Critical couplings of the well e^(−r)/(r(1 + r)), from Birman–Schwinger traces

In the continuum in three dimensions, H = −∇² − g v(r) (ħ = 1, mass ½), with v(r) = e^(−r)/(r(1 + r)). Bound states with ℓ = 0 appear at couplings g₁ < g₂ < …. Bound the first two from the sums Tₙ = Σⱼ gⱼ⁻ⁿ, then repeat for ℓ = 1 and for ℓ = 2.

Bounds are rounded outwards (lower ones down, upper ones up). Percentages come from the printed numbers.

At zero energy the radial function is f, with f″ + 2f′/r = −g v f and f(0) = 1. It decays when the Jost function D(g) = f(∞) vanishes. Expanding f = Σ(−g)ⁿfₙ gives f₀ = 1 and fₙ₊₁(r) = ∫₀^r s v(s) [1 − s/r] fₙ(s) ds, and these nested integrals were enclosed with piecewise Taylor polynomials in 0.3 s. With D = Σ(−g)ⁿdₙ:

d₁ = ∫ r v dr ≈ 0.5963474
d₂ ≈ 0.1114743, d₃ ≈ 0.01009418, d₄ ≈ 0.0005378646, d₅ ≈ 0.00001885593, d₆ ≈ 4.676667×10⁻⁷

Decimals are shown rounded, and later steps use unrounded values. D is the determinant Π(1 − g/gⱼ) of a positive kernel, so T₁ = d₁, T₂ = d₁T₁ − 2d₂, and so on by Newton's identities:

T₂ ≈ 0.3556302 − 0.2229485 ≈ 0.1326817
T₃ ≈ 0.079124364 − 0.066477377 + 0.030282530 ≈ 0.04292952
T₄ ≈ 0.02560090 − 0.01479059 + 0.006019636 − 0.002151458 ≈ 0.01467849
T₅ ≈ 0.005080782, T₆ ≈ 0.001764049

Positivity means Tₙ^(−1/n) < g₁ < Tₙ₋₁/Tₙ. By Bonferroni's inequalities, the first zero of D cut off at order n is a lower bound for odd n and an upper one for even n. A validated node count gives 2.8770272 < g₁ < 2.8770273, and brackets give each printed bound's relative error, from the middle of that interval.

n | Tₙ^(−1/n) | Tₙ₋₁/Tₙ | zero at order n
1 | 1.67 (42%) | none | 1.67 (42%)
2 | 2.74 (4.8%) | 4.50 (56%) | none
3 | 2.855 (0.77%) | 3.10 (7.8%) | 2.71 (5.8%)
4 | 2.8729 (0.14%) | 2.925 (1.7%) | 2.900 (0.80%)
5 | 2.87616 (0.030%) | 2.890 (0.45%) | 2.8754 (0.057%)
6 | 2.87683 (0.0069%) | 2.8802 (0.11%) | 2.877112 (0.0029%)

Four traces also define a 2×2 Ritz problem, (T₁ − gT₂)(T₃ − gT₄) = (T₂ − gT₃)², or g² − 29.22407g + 76.43111 = 0. Its roots G₁ ≈ 2.9039 and G₂ ≈ 26.320 give g₁ ≤ 2.904, 1.8 times closer than T₃/T₄, and g₂ ≤ 26.4. Taking G₂⁻⁴ ≈ 2.08×10⁻⁶ out of T₄ raises that trace's bound from 2.87296 to g₁ ≥ 2.87306, which removes 2.5% of its error. Taking G₁⁻² ≈ 0.11859 out of T₂ gives g₂ ≥ 8.4, which is 21% below the node count's g₂ ≈ 10.606.

For ℓ = 1, the kernel is [1 − (s/r)³]/3:
d₁ = ∫ r v dr/3 ≈ 0.1987825
d₂ ≈ 0.01677395, d₃ ≈ 0.0008167263, d₄ ≈ 0.00002622599
T₂ ≈ 0.039514464 − 0.033547898 ≈ 0.005966566
T₃ ≈ 0.0011860486 − 0.0033343668 + 0.0024501790 ≈ 0.0003018608
T₄ ≈ 0.00006000463 − 0.00010008287 + 0.00016235086 − 0.00010490397 ≈ 0.00001736865
Then g² − 132.0022g + 1950.625 = 0, so 15.49 ≤ g₁ ≤ 17.0 and, from T₃, 21.7 ≤ g₂ ≤ 115.1.

For ℓ = 2, the kernel is [1 − (s/r)⁵]/5:
d₁ = ∫ r v dr/5 ≈ 0.1192695
d₂ ≈ 0.006451517, d₃ ≈ 0.0002124003, d₄ ≈ 4.816711×10⁻⁶
T₂ ≈ 0.014225207 − 0.012903034 ≈ 0.001322173
T₃ ≈ 0.00015769483 − 0.00076946905 + 0.00063720100 ≈ 0.00002542678
T₄ ≈ 3.0326390×10⁻⁶ − 8.5300196×10⁻⁶ + 0.0000253328758 − 0.0000192668438 ≈ 5.686514×10⁻⁷
Then g² − 324.7209g + 12194.53 = 0, so 36.4 ≤ g₁ ≤ 43.4 and, from T₄, 43.2 ≤ g₂ ≤ 282.

In these two cases node counts give g₁ ≈ 15.834 and 38.463, and g₂ ≈ 29.976 and 58.973, so g₂/g₁ goes from 3.69 to 1.89 and 1.53. Bargmann's 1/T₁ now falls short of g₁ by 68% and 78%, and T₂^(−1/2) by 18% and 28%. Since 26.4 < 36.4, the second ℓ = 0 level binds before the first ℓ = 2 level.